Weighted Anderson clusters for the spin-3/2 Heisenberg J₁–J₂ chain with biquadratic exchange

Each site n ∈ ℤ has a spin Sₙ of length 3/2 (ħ = 1), and

H = Σₙ [Sₙ·Sₙ₊₁ + 0.5 [Sₙ·Sₙ₊₂ + (Sₙ·Sₙ₊₁)²] + 0.25 (Sₙ·Sₙ₊₂)²].

Bound the ground-state energy per site, e, by sharing each coupling among its copies in a finite cluster, equally and then optimally.

Gaps come from the printed, rounded bounds.

If the translates of K add up to H, then e is at least K's lowest level. All bounds are verified and rounded outwards. On S₁S₂S₃, equal shares give

K = (1/2) (S₁·S₂ + S₂·S₃ + S₁·S₃) + (1/4) [(S₁·S₂)² + (S₂·S₃)² + (S₁·S₃)²].

For total spin 3/2, with S₁ + S₂ of length 0, 1, 2 or 3, the matrix is [[255/64, 0, 3√5/4, 0], [0, 1179/320, 0, 3√21/20], [3√5/4, 0, 63/64, 0], [0, 3√21/20, 0, 1371/320]]. The sectors of K begin at 27/64 ≈ 0.422 for total spin ½ (2 multiplets), 15/64 ≈ 0.234 for 3/2 (4), 123/64 ≈ 1.922 for 5/2 (3), 207/64 ≈ 3.234 for 7/2 (2) and 459/64 ≈ 7.172 for 9/2 (1). So e ≥ 15/64.

On S₁…S₅, equal shares give

K = (1/4) (S₁·S₂ + S₂·S₃ + S₃·S₄ + S₄·S₅) + (1/6) (S₁·S₃ + S₂·S₄ + S₃·S₅) + (1/8) [(S₁·S₂)² + (S₂·S₃)² + (S₃·S₄)² + (S₄·S₅)²] + (1/12) [(S₁·S₃)² + (S₂·S₄)² + (S₃·S₅)²].

The lowest sectors of K begin at 0.704 for total spin ½ (20 multiplets), 0.535 for 3/2 (34), 0.775 for 5/2 (36) and 1.214 for 7/2 (30). So e ≥ 0.535.

The lowest multiplet has ⟨S₁·S₂⟩ = −1.37, ⟨S₂·S₃⟩ = −1.19, ⟨S₃·S₄⟩ = −1.19 and ⟨S₄·S₅⟩ = −1.37; ⟨S₁·S₃⟩ = −1.39, ⟨S₂·S₄⟩ = −1.58 and ⟨S₃·S₅⟩ = −1.39; ⟨(S₁·S₂)²⟩ = 2.98, ⟨(S₂·S₃)²⟩ = 2.83, ⟨(S₃·S₄)²⟩ = 2.83 and ⟨(S₄·S₅)²⟩ = 2.98; ⟨(S₁·S₃)²⟩ = 4.48, ⟨(S₂·S₄)²⟩ = 4.15 and ⟨(S₃·S₅)²⟩ = 4.48. To first order, moving part of a positive coupling to a copy with a higher mean raises the level, though the joint optimum need not follow this for every copy. Optimizing and rounding gives

K = 0.03 S₁·S₂ + 0.47 S₂·S₃ + 0.47 S₃·S₄ + 0.03 S₄·S₅ + 0.24 S₁·S₃ + 0.02 S₂·S₄ + 0.24 S₃·S₅ + 0.05 (S₁·S₂)² + 0.2 (S₂·S₃)² + 0.2 (S₃·S₄)² + 0.05 (S₄·S₅)² + 0.12 (S₁·S₃)² + 0.01 (S₂·S₄)² + 0.12 (S₃·S₅)².

The lowest sectors of K begin at 0.727 for total spin ½, 0.609 for 3/2, 0.625 for 5/2 and 0.994 for 7/2. So e ≥ 0.609. This cluster's 0.611 in the table below uses the shares before rounding.

Matrix-product states of bond dimension χ give e ≤ 1.176 (χ = 2), 0.948 (χ = 4), 0.857 (χ = 8), 0.831 (χ = 16), 0.817 (χ = 32) and 0.814 (χ = 48). The table has each cluster's lower bound with equal shares, that level's total spin, and the bound with optimized shares. A gap is the distance to 0.814 as a fraction of that bound's depth below the infinite-temperature energy of 225/64.

cluster | states | equal shares | total spin | gap | optimized | gap | time
S₁S₂S₃ | 64 | 15/64 | 3/2 | 21% | 15/64 | 21% | 0.01 s
S₁…S₄ | 256 | 0.198 | 0 | 23% | 0.234 | 21% | 0.04 s
S₁…S₅ | 1024 | 0.535 | 3/2 | 10% | 0.611 | 7.5% | 0.2 s
S₁…S₆ | 4096 | 0.605 | 2 | 7.7% | 0.664 | 5.6% | 1 s
S₁…S₇ | 16384 | 0.642 | ½ | 6.4% | 0.697 | 4.3% | 9 s

So 0.697 ≤ e ≤ 0.814. The lower bound comes from the row S₁…S₇, by a separate certificate that is not printed. On S₁…S₆ optimizing gains 0.059. With the rest kept equal, reweighting Sₙ·Sₙ₊₁ alone recovers 43% of the unrounded gain; Sₙ·Sₙ₊₂ alone, 18%; (Sₙ·Sₙ₊₁)² alone, 76%; (Sₙ·Sₙ₊₂)² alone, 1% (separate gains need not add up).

On S₁…S₇, the rounded shares below, listed from left to right, prove e ≥ 0.696. This cluster's 0.697 in the table above uses the shares before rounding. At the optimum, some state of the lowest level gives all copies of a term one mean. The means are uncertified.

term | copies' means at equal shares | new shares | common mean at the optimum | trial state
Sₙ·Sₙ₊₁ | −1.23, −1.21, −1.32, −1.32, −1.21, −1.23 | 0.04, 0.21, 0.25, 0.25, 0.21, 0.04 | −1.264 | −1.258
Sₙ·Sₙ₊₂ | −1.71, −1.24, −0.94, −1.24, −1.71 | 0.06, 0.11, 0.16, 0.11, 0.06 | −1.316 | −1.152
(Sₙ·Sₙ₊₁)² | 2.49, 2.80, 3.20, 3.20, 2.80, 2.49 | 0.04, 0.1, 0.11, 0.11, 0.1, 0.04 | 2.902 | 2.947
(Sₙ·Sₙ₊₂)² | 4.89, 4.44, 4.61, 4.44, 4.89 | 0.05, 0.04, 0.07, 0.04, 0.05 | 4.675 | 4.698

Periodic rings have the uncertified energies per site 0.9274 for 6 sites (above [0.697, 0.814]), 0.7984 for 7 (inside) and 0.7317 for 8 (inside).